Cutting 9,10-diphenylanthracene into fragments: lower bounds in the Hubbard model

The molecule is C₂₆H₁₈, with the SMILES c1ccc(-c2c3ccccc3c(-c3ccccc3)c3ccccc23)cc1. Its 26 carbons, numbered in that order, have one π orbital each, and the 30 bonds are 1–2–…–18, 19–20–21–22–23–24, 25–26, 1–26, 4–25, 5–24, 6–11, 12–19, 13–18 and 19–24. The Hamiltonian is H = −Σ tᵢⱼhᵢⱼ + U Σ nᵢ↑nᵢ↓, where hᵢⱼ = Σσ (c†ᵢσ cⱼσ + h.c.) hops along a bond. The hopping tᵢⱼ is 0.9 on 4–5 and 12–13, and 1 on the other bonds, with U = 6.

We bound E₀, the lowest energy of this finite lattice model with 26 π electrons, using interacting pieces of at most six atoms.

Bounds are rounded outwards (lower ones down, upper ones up, after a tiny safety margin that can shift even round values). Gaps and percentages come from the printed numbers.

From above, the best determinant found, which breaks spin symmetry with |n↑ − n↓| up to 0.89, gives −9.522 and a matrix-product state of bond dimension 300 gives E₀ ≤ −12.218, with a hopping energy of −22.7. For a lower bound, put xᵢ = nᵢ − 1 and qᵢ = xᵢ²/2. Since Σxᵢ = 0, the on-site terms equal 6Σqᵢ. If H is cut into pieces, E₀ is at least the sum of their lowest eigenvalues, each taken over all electron numbers N and spins S (Anderson's bound).

Start with the bonds. Each term is shared equally among those of the 30 pieces that contain it. Like pieces share a row.

piece | how many | N, S | energy ≥
−h₁₂ + 3(q₁ + q₂) | 14 | 2, 0 | −1.0001
−h₃₄ + 3q₃ + 2q₄ | 8 | 2, 0 | −1.1085
−0.9h₄₅ + 2(q₄ + q₅) | 2 | 2, 0 | −1.0592
−h₅₆ + 2(q₅ + q₆) | 6 | 2, 0 | −1.2361

So E₀ ≥ −14×1.0001 − 8×1.1085 − 2×1.0592 − 6×1.2361 = −32.4044. The pieces' ground states disagree: ⟨q₆⟩ is 0.117 in {6, 7} but 0.138 in {6, 11} (the symmetry-averaged trial state has 0.081). Moving a little of a term to the piece where it contributes the higher energy raises the sum.

The next table tunes the shares, then adds a free-electron piece that spans the whole graph (its minimum is −Σ|one-electron levels|), and then lets overlapping pieces trade terms Sᵢ·Sⱼ, xᵢxⱼ and longer hops that cancel in the sum. A linking piece is a bond that those rings miss, with its neighbours if that makes at most six.

pieces | how many | atoms in each | equal | tuned | free piece | trades | gap/hopping energy | seconds
bonds | 30 | 2 | −32.41 | −32.23 | −26.97 | −26.97 | 65% | 1.6
stars (an atom and its neighbours) | 26 | 3–4 | −18.70 | −15.54 | −15.54 | −15.39 | 14% | 4.5
connected triples | 42 | 3 | −20.47 | −17.86 | −17.86 | −17.81 | 25% | 4.6
hexagons with linking pieces | 7 | 6 | −15.24 | −14.37 | −14.37 | −14.18 | 8.6% | 17
connected sets of four | 70 | 4 | −20.07 | −14.80 | −14.80 | −14.43 | 9.7% | 28
bonds with all their neighbours | 30 | 4–6 | −17.99 | −14.30 | −14.30 | −13.92 | 7.5% | 40

For the bonds with all their neighbours, the three steps remove 64%, 0% and 7% of the equal shares' gap.

Here is a whole certificate on the bonds with all their neighbours, with the shares from the column “tuned” rounded. Copies are images under the symmetries of H. A piece's slack is its mean in the symmetry-averaged trial state less its bound.

piece | copies | N, S | energy ≥ | slack
−0.26h₁₂ − 0.42h₂₃ − 0.15h₃₄ + 0.39q₁ + 2.54q₂ + 2.06q₃ − 0.09q₄ | 4 | 4, 0 | −0.415 | 0.046
−0.54h₁₂ − 0.2h₁,₂₆ − 0.35h₂₃ + 2.61q₁ + 3.33q₂ + 0.6q₃ − 0.13q₂₆ | 4 | 4, 0 | −0.546 | 0.058
−0.23h₂₃ − 0.5h₃₄ − 0.22h₄₅ − 0.29h₄,₂₅ + 0.26q₂ + 2.8q₃ + 2.77q₄ − 0.04q₅ + 0.45q₂₅ | 4 | 5, 1/2 | −0.572 | 0.082
−0.06(h₃₄ + h₄,₂₅) − 0.1h₄₅ − 0.04(h₅₆ + h₅,₂₄) + 0.09(q₃ + q₂₅) + 0.66q₄ + 0.52q₅ | 2 | tie, 5 to 7 electrons | −0.132 | 0.031
−0.18h₄₅ − 0.51h₅₆ − 0.2h₅,₂₄ − 0.31h₆₇ − 0.27h₆,₁₁ − 0.01q₄ + 2.61q₅ + 3.15q₆ + 0.42q₇ + 0.14q₁₁ + 0.06q₂₄ | 4 | 6, 0 | −0.666 | 0.143
−0.22(h₅₆ + h₇₈) − 0.44h₆₇ − 0.2h₆,₁₁ + 0.16q₅ + 2.37q₆ + 2.42q₇ + 0.27q₈ + 0.05q₁₁ | 4 | 5, 1/2 | −0.513 | 0.084
−0.03(h₅₆ + h₆₇ + h₁₀,₁₁ + h₁₁,₁₂) − 0.06h₆,₁₁ + 0.01(q₅ + q₁₂) + 0.36(q₆ + q₁₁) + 0.04(q₇ + q₁₀) | 2 | 6, 0 | −0.079 | 0.016
−0.22h₆₇ − 0.63h₇₈ − 0.36h₈₉ − 0.13q₆ + 3q₇ + 3.67q₈ + 0.54q₉ | 4 | 3, 1/2 or 5, 1/2 | −0.612 | 0.074
−0.15(h₇₈ + h₉,₁₀) − 0.28h₈₉ + 0.12(q₇ + q₁₀) + 1.52(q₈ + q₉) | 2 | 4, 0 | −0.301 | 0.034

So E₀ ≥ −4×0.415 − 4×0.546 − 4×0.572 − 2×0.132 − 4×0.666 − 4×0.513 − 2×0.079 − 4×0.612 − 2×0.301 = −14.320. The slacks of all copies add up to 2.110, which is this certificate's gap up to rounding, and 27% of that lies in the piece on {4, 5, 6, 7, 11, 24} and its images. The best entry in the table of all the cuts gives −13.92 ≤ E₀ ≤ −12.218.